First hole band in a continuum model of twisted bilayer MoS₂ at 3.7°, with a 10 meV bias

Take a moiré period of 4.9 nm and a mass of 0.55 mₑ, rounded so that a wave p = (h, j), in reciprocal vectors 60° apart, costs 152|p|² = 152(h² + hj + j²) meV. Summing over g = (1, 0), (−1, 1), (0, −1), and with illustrative couplings, one valley's holes see −42 Σ cos(g·r + 108°) + 5 in layer 1 and −42 Σ cos(g·r − 108°) − 5 in layer 2. Tunnelling out of layer 2 multiplies by −13 Σ exp(iq·r), over q = (−1/3, −1/3), (2/3, −1/3), (−1/3, 2/3). Bloch vector k has p = k + G + K in layer 1 and k + G − K in layer 2, with K = (1/3, 1/3). G is any reciprocal vector. With bands E₁(k) ≤ E₂(k) ≤ …, bound the first one's width W and the gap Δ = min E₂ − max E₁, and test whether the band is topological.

Bounds not marked as approximate are rounded outwards (lower ones down, upper ones up), scaled squared distances up and margins down. Percentages and bounds on W and Δ come from the printed numbers.

The potential is at least −128.3 and the tunnelling at most 39 in norm, so H ≥ 152|p|² − 167.3. Using that on the waves beyond a cutoff, in the Schur complement, gives a lower matrix to set against Ritz's. At Γ and ±K, combine each wave with its turns by 120°, which takes (1, 0) to (−1, 1), and by 240°, weighted by 1, ωᵐ and ω²ᵐ, with ω = exp(2πi/3). H conserves this rotation index m, and the waves with |p|² ≤ 1/3 give these small matrices:

k | m | layer: diagonal entry | size of coupling | lowest level ≤ | with more waves
Γ | 0 | 1: 152/3 + 5 − 42 cos 108° ≈ 68.65; 2: 152/3 − 5 − 42 cos 108° ≈ 58.65 | 26 | 37.2 | [34.2, 34.3]
Γ | 1 | 1: 152/3 + 5 − 42 cos 228° ≈ 83.77; 2: 152/3 − 5 − 42 cos 228° ≈ 73.77 | 13 | 64.9 | [50.6, 50.7]
Γ | 2 | 1: 152/3 + 5 − 42 cos 348° ≈ 14.58; 2: 152/3 − 5 − 42 cos 348° ≈ 4.58 | 13 | −4.3 | [−12.1, −12.0]
K | 0 | 1: 152/3 + 5 − 42 cos 108° ≈ 68.65; 2: −5 | 13√3 | −11.3 | [−28.9, −28.8]
K | 1 | 1: 152/3 + 5 − 42 cos 348° ≈ 14.58 | – | 14.6 | [1.0, 1.1]
K | 2 | 1: 152/3 + 5 − 42 cos 228° ≈ 83.77 | – | 83.8 | [68.1, 68.2]
−K | 0 | 1: 5; 2: 152/3 − 5 − 42 cos 108° ≈ 58.65 | 13√3 | −3.1 | [−19.8, −19.7]
−K | 1 | 2: 152/3 − 5 − 42 cos 348° ≈ 4.58 | – | 4.6 | [−8.8, −8.7]
−K | 2 | 2: 152/3 − 5 − 42 cos 228° ≈ 73.77 | – | 73.8 | [59.5, 59.6]

In the whole zone |k| ≤ 1/√3, and one lower matrix serves for all levels below 7 if the omitted waves lie higher:

waves | omitted waves at least | upper − lower for E₁ and E₂ at the corners
24 | 152(√(13/3) − 1/√3)² − 167.3 ≈ 177 | up to about 2.4
42 | 152(√(19/3) − 1/√3)² − 167.3 ≈ 404 | up to about 0.072
72 | 152(√(31/3) − 1/√3)² − 167.3 ≈ 890 | up to about 0.00035

The rotations and a mirror with complex conjugation leave 1/6 of the zone, a triangle with corners Γ = (0, 0), K′ = (2/3, −1/3) and K = (1/3, 1/3) (K′ is equivalent to −K). Cut it into cells, and let μ ≤ E₁ be the lower matrix's least eigenvalue. For any point c, μ − 152|k − c|² is concave in k, so its least value at the corners bounds the whole cell. With rounded entries, four triangles give E₁ ≥ −33.3:

corners | μ there | c | 152 × squared distance to c | least difference
Γ, (1/3, −1/6), (1/6, 1/6) | −12.1, −16.2, −21.2 | (0.22, 0.07) | 10.5, 6.4, 1.1 | −22.6
(1/6, 1/6), (1/3, −1/6), K | −21.2, −16.2, −28.9 | (0.33, 0.17) | 4.2, 17.1, 4.2 | −33.3
(1/3, −1/6), (1/2, 0), K | −16.2, −21.8, −28.9 | (0.33, 0.17) | 17.1, 4.4, 4.2 | −33.3
(1/3, −1/6), K′, (1/2, 0) | −16.2, −19.8, −21.8 | (0.55, −0.14) | 8.2, 4.4, 2.3 | −24.4

From above, freeze each cell's lowest state at its centre. Its energy is convex in k, so the corners prove E₁ ≤ −4.2:

corners | frozen state's energy there
Γ, (1/3, −1/6), (1/6, 1/6) | −5.8, −11.0, −14.9
(1/6, 1/6), (1/3, −1/6), (1/3, 1/12) | −19.1, −8.4, −21.7
(1/6, 1/6), (1/3, 1/12), K | −19.8, −22.2, −27.0
(1/3, −1/6), K′, K | −9.5, −4.2, −11.4

E₂ is bounded from below like E₁, after adding to the lower matrix a large multiple of the projector on the centre's lowest state, which has rank one. Conversely, E₁ ≤ −28.843 at K, E₁ ≥ −12.093 at Γ and E₂ ≤ −10.081 at about (0.565, −0.130), found by the bisection below, so Δ ≤ 2.012 and W ≥ 16.750. The slack is the distance to that, as a share of it. Now bisect the worst cell repeatedly, each half keeping its parent's bound if that is better. Here the corner values and distances aren't rounded.

triangles, at most | min E₁ ≥ | max E₁ ≤ | min E₂ ≥ | W ≤ | slack | time
4 | −33.1 | −4.2 | −15.1 | 28.9 | 73% | 0.2 s
16 | −28.86 | −11.50 | −10.65 | 17.36 | 3.6% | 0.7 s
64 | −28.860 | −12.092 | −10.084 | 16.768 | 0.11% | 2.0 s

So 16.750 ≤ W ≤ 16.768 and 2.008 ≤ Δ ≤ 2.012 meV. The band is isolated, with Δ/W ≥ 0.11, and has m = 2, 0 and 0 at Γ, K and −K. Up to sign, their sum is the Chern number modulo 3, so it isn't zero.

As the tunnelling varies from its 13 meV, these are the lowest state's m and the least margin by which it lies below the next:

tunnelling | Γ | K | −K
2 | 2, by 10 | 0, by 27 | 0, by 7.8
5 | 2, by 11 | 0, by 28 | 0, by 8.2
12 | 2, by 16 | 0, by 29 | 0, by 10
30 | 2, by 24 | 0, by 38 | 0, by 22